4 spin-polarized fermions with Coulomb and linear forces in 2D

In the 2D continuum (ħ = 1), 4 spin-polarized fermions have H = Σ pᵢ²/2 + Σ (−1/rᵢⱼ + rᵢⱼ/10), with 6 pairs. Bound the lowest energy E at zero total momentum.

Final and intermediate bounds are rounded outwards (lower ones down, upper ones up), with their coefficients rounded in the safe direction. Gaps come from the printed numbers.

1. Hall and Post's identity. At zero total momentum Σ pᵢ² = Σ (pᵢ − pⱼ)²/4, so H is 1/2 of a sum over pairs of h = −∇² − 2/r + r/5. All 6 pairs are odd in r.

2. A Coulomb envelope. Positive powers of r are convex in 1/r, so they lie above their tangents, and −∇² − g/r ≥ −g²/(2ℓ + 1)² at angular momentum ℓ.
Touching at r = 2, h ≥ −∇² + 0.8 − 2.8/r ≥ 0.8 − 2.8²/9 ≥ −0.0712 for odd pairs.
So E ≥ 3(−0.0712) ≥ −0.214.

3. Local energies. If φu > 0 and Q = r(h − ε)(φu)/φ ≥ 0, then h ≥ ε at that angular momentum, by Barta's inequality. The polynomial u is the series solution of Q = 0, cut off and rounded down.
Odd pairs are lowest at ℓ = 1.
ε = −0.01, φ = r·exp(−1.1r): Q = −ru″ − (3 − 2.2r)u′ + (1.3 − 1.2r + 0.2r²)u.
Then u = 1 + 0.43r gives Q ≥ 0.01 + 0.305r − 0.316r² + 0.086r³ ≥ 0, as 0.316² ≤ 4·0.305·0.086.
ε = 0.024, φ = r·exp(−1.3r): Q = −ru″ − (3 − 2.6r)u′ + (1.9 − 1.714r + 0.2r²)u.
Then u = 1 + 0.6333r + 0.1419r² gives Q ≥ 0.0001 + 0.00065r + 0.12201r² − 0.11656r³ + 0.02838r⁴ ≥ 0, as 0.11656² ≤ 4·0.12201·0.02838.
The first polynomial gives E ≥ 3(−0.01) = −0.03, and the last E ≥ 3·0.024 = 0.072.

4. A trial state. Fill the unit oscillator's orbitals, labelled by right and left circular quanta: (0,0) (1,0) (0,1) (1,1) for all spins parallel. The pair distribution follows from the form factors ⟨a|e^(ik·r)|b⟩, quoted without e^(−x/2), where x = k²/2. Each mode contributes the Laguerre polynomial Lₙ(y) on the diagonal, and the squared modulus (m!/n!)y^(n−m)[Lₘ^(n−m)(y)]² between m < n quanta, with y = x/2. The squared form factors between different orbitals are x/2 for (0,0)(1,0), (0,0)(0,1); x²/4 for (0,0)(1,1), (1,0)(0,1); x/2 − x²/2 + x³/8 for (1,0)(1,1), (0,1)(1,1).
The diagonal form factors sum to 4 − 2x + x²/4, whose square is 16 − 16x + 6x² − x³ + x⁴/16.
Exchange removes the sum of all squared moduli, 4 + x² + x⁴/16.
Halving the rest, Σ⟨e^(ik·rᵢⱼ)⟩ = (6 − 8x + 5x²/2 − x³/2)e^(−x). By Fourier transformation, xʲe^(−x) adds to ⟨rˢ⟩ the Gaussian's value times (−s/2)(1 − s/2)…(j − 1 − s/2).
In Σ⟨1/rᵢⱼ⟩ the powers of x count as 1, 1/2, 3/4, 15/8 times √(π/2), which gives (6 − 4 + 15/8 − 15/16)·√(π/2) ≥ 3.6816.
In Σ⟨rᵢⱼ⟩ the powers of x count as 1, −1/2, −1/4, −3/8 times √(π/2), which gives (6 + 4 − 5/8 + 3/16)·√(π/2) ≤ 11.985.
No particle can lose a quantum, so the centre of mass is in its ground state, and the relative motion has the oscillator energy 4 + 3 = 7, half of it kinetic.

5. The upper bound. Stretching that state by t gives ⟨H⟩ ≤ 7/(2t²) − 3.6816/t + 1.1985t. At t = 1.26, E ≤ 0.793.

Result: 0.072 ≤ E ≤ 0.793. Relative to the trial state's kinetic energy, (7/2)/1.26² ≈ 2.20, the gaps are 45.8% (Coulomb envelope), 37.4% (first polynomial) and 32.8% (last polynomial). The pair's numerical solution, which guided each ε, would give 0.130 (uncertified).

Second case. 4 spin-polarized fermions have H = Σ pᵢ²/2 + Σ (−1/rᵢⱼ + rᵢⱼ/4), with 6 pairs.

1. Hall and Post's identity. At zero total momentum Σ pᵢ² = Σ (pᵢ − pⱼ)²/4, so H is 1/2 of a sum over pairs of h = −∇² − 2/r + r/2. All 6 pairs are odd in r.

2. A Coulomb envelope.
Touching at r = 1.5, h ≥ −∇² + 1.5 − 3.125/r ≥ 1.5 − 3.125²/9 ≥ 0.414 for odd pairs.
So E ≥ 3·0.414 ≥ 1.24.

3. Local energies.
Odd pairs are lowest at ℓ = 1.
ε = 0.50, φ = r·exp(−1.3r): Q = −ru″ − (3 − 2.6r)u′ + (1.9 − 2.19r + 0.5r²)u.
Then u = 1 + 0.63r gives Q ≥ 0.01 + 0.645r − 0.880r² + 0.315r³ ≥ 0, as 0.880² ≤ 4·0.645·0.315.
ε = 0.57, φ = r·exp(−1.6r): Q = −ru″ − (3 − 3.2r)u′ + (2.8 − 3.13r + 0.5r²)u.
Then u = 1 + 0.933r + 0.308r² gives Q ≥ 0.001 + 0.004r + 0.4133r² − 0.4976r³ + 0.154r⁴ ≥ 0, as 0.4976² ≤ 4·0.4133·0.154.
ε = 0.594, φ = r·exp(−1.9r): Q = −ru″ − (3 − 3.8r)u′ + (3.7 − 4.204r + 0.5r²)u.
Then u = 1 + 1.233r + 0.6304r² + 0.1626r³ gives Q ≥ 0.001 + 0.0003r + 0.000988r² + 0.42155r³ − 0.36838r⁴ + 0.0813r⁵ ≥ 0, as 0.36838² ≤ 4·0.42155·0.0813.
The first polynomial gives E ≥ 3·0.50 = 1.5, and the last E ≥ 3·0.594 ≥ 1.78.

4. A trial state. As in the last case.

5. The upper bound. Stretching that state by t gives ⟨H⟩ ≤ 7/(2t²) − 3.6816/t + 2.9963t. At t = 1, E ≤ 2.82.

Result: 1.78 ≤ E ≤ 2.82. Relative to the trial state's kinetic energy, (7/2)/1² = 3.50, the gaps are 45.1% (Coulomb envelope), 37.7% (first polynomial) and 29.7% (last polynomial). The pair's numerical solution would give 1.87 (uncertified).

Third case. 4 spin-polarized fermions have H = Σ pᵢ²/2 + Σ (−1/rᵢⱼ + rᵢⱼ), with 6 pairs.

1. Hall and Post's identity. At zero total momentum Σ pᵢ² = Σ (pᵢ − pⱼ)²/4, so H is 1/2 of a sum over pairs of h = −∇² − 2/r + 2r. All 6 pairs are odd in r.

2. A Coulomb envelope.
Touching at r = 1, h ≥ −∇² + 4 − 4/r ≥ 4 − 4²/9 ≥ 2.222 for odd pairs.
So E ≥ 3·2.222 ≥ 6.66.

3. Local energies.
Odd pairs are lowest at ℓ = 1.
ε = 2.4, φ = r·exp(−2r): Q = −ru″ − (3 − 4r)u′ + (4 − 6.4r + 2r²)u.
Then u = 1 + 1.3r gives Q ≥ 0.1 + 4r − 6.32r² + 2.6r³ ≥ 0, as 6.32² ≤ 4·4·2.6.
ε = 2.64, φ = r·exp(−2.3r): Q = −ru″ − (3 − 4.6r)u′ + (4.9 − 7.93r + 2r²)u.
Then u = 1 + 1.63r + 0.944r² gives Q ≥ 0.01 + 0.003r + 2.384r² − 4.226r³ + 1.888r⁴ ≥ 0, as 4.226² ≤ 4·2.384·1.888.
ε = 2.71, φ = r·exp(−2.7r): Q = −ru″ − (3 − 5.4r)u′ + (6.1 − 10r + 2r²)u.
Then u = 1 + 2.03r + 1.66r² + 0.650r³ gives Q ≥ 0.01 + 0.065r + 0.004r² + 1.955r³ − 3.18r⁴ + 1.3r⁵ ≥ 0, as 3.18² ≤ 4·1.955·1.3.
ε = 2.75, φ = r·exp(−3.1r): Q = −ru″ − (3 − 6.2r)u′ + (7.3 − 12.36r + 2r²)u.
Then u = 1 + 2.43r + 2.55r² + 1.48r³ + 0.486r⁴ gives Q ≥ 0.01 + 0.045r + 0.0002r² + 0.01r³ + 2.407r⁴ − 3.047r⁵ + 0.972r⁶ ≥ 0, as 3.047² ≤ 4·2.407·0.972.
The first polynomial gives E ≥ 3·2.4 = 7.2, and the last E ≥ 3·2.75 = 8.25.

4. A trial state. As in the last case.

5. The upper bound. Stretching that state by t gives ⟨H⟩ ≤ 7/(2t²) − 3.6816/t + 11.985t. At t = 0.7, E ≤ 10.28.

Result: 8.25 ≤ E ≤ 10.28. Relative to the trial state's kinetic energy, (7/2)/0.7² ≈ 7.14, the gaps are 50.7% (Coulomb envelope), 43.1% (first polynomial) and 28.4% (last polynomial). The pair's numerical solution would give 8.40 (uncertified).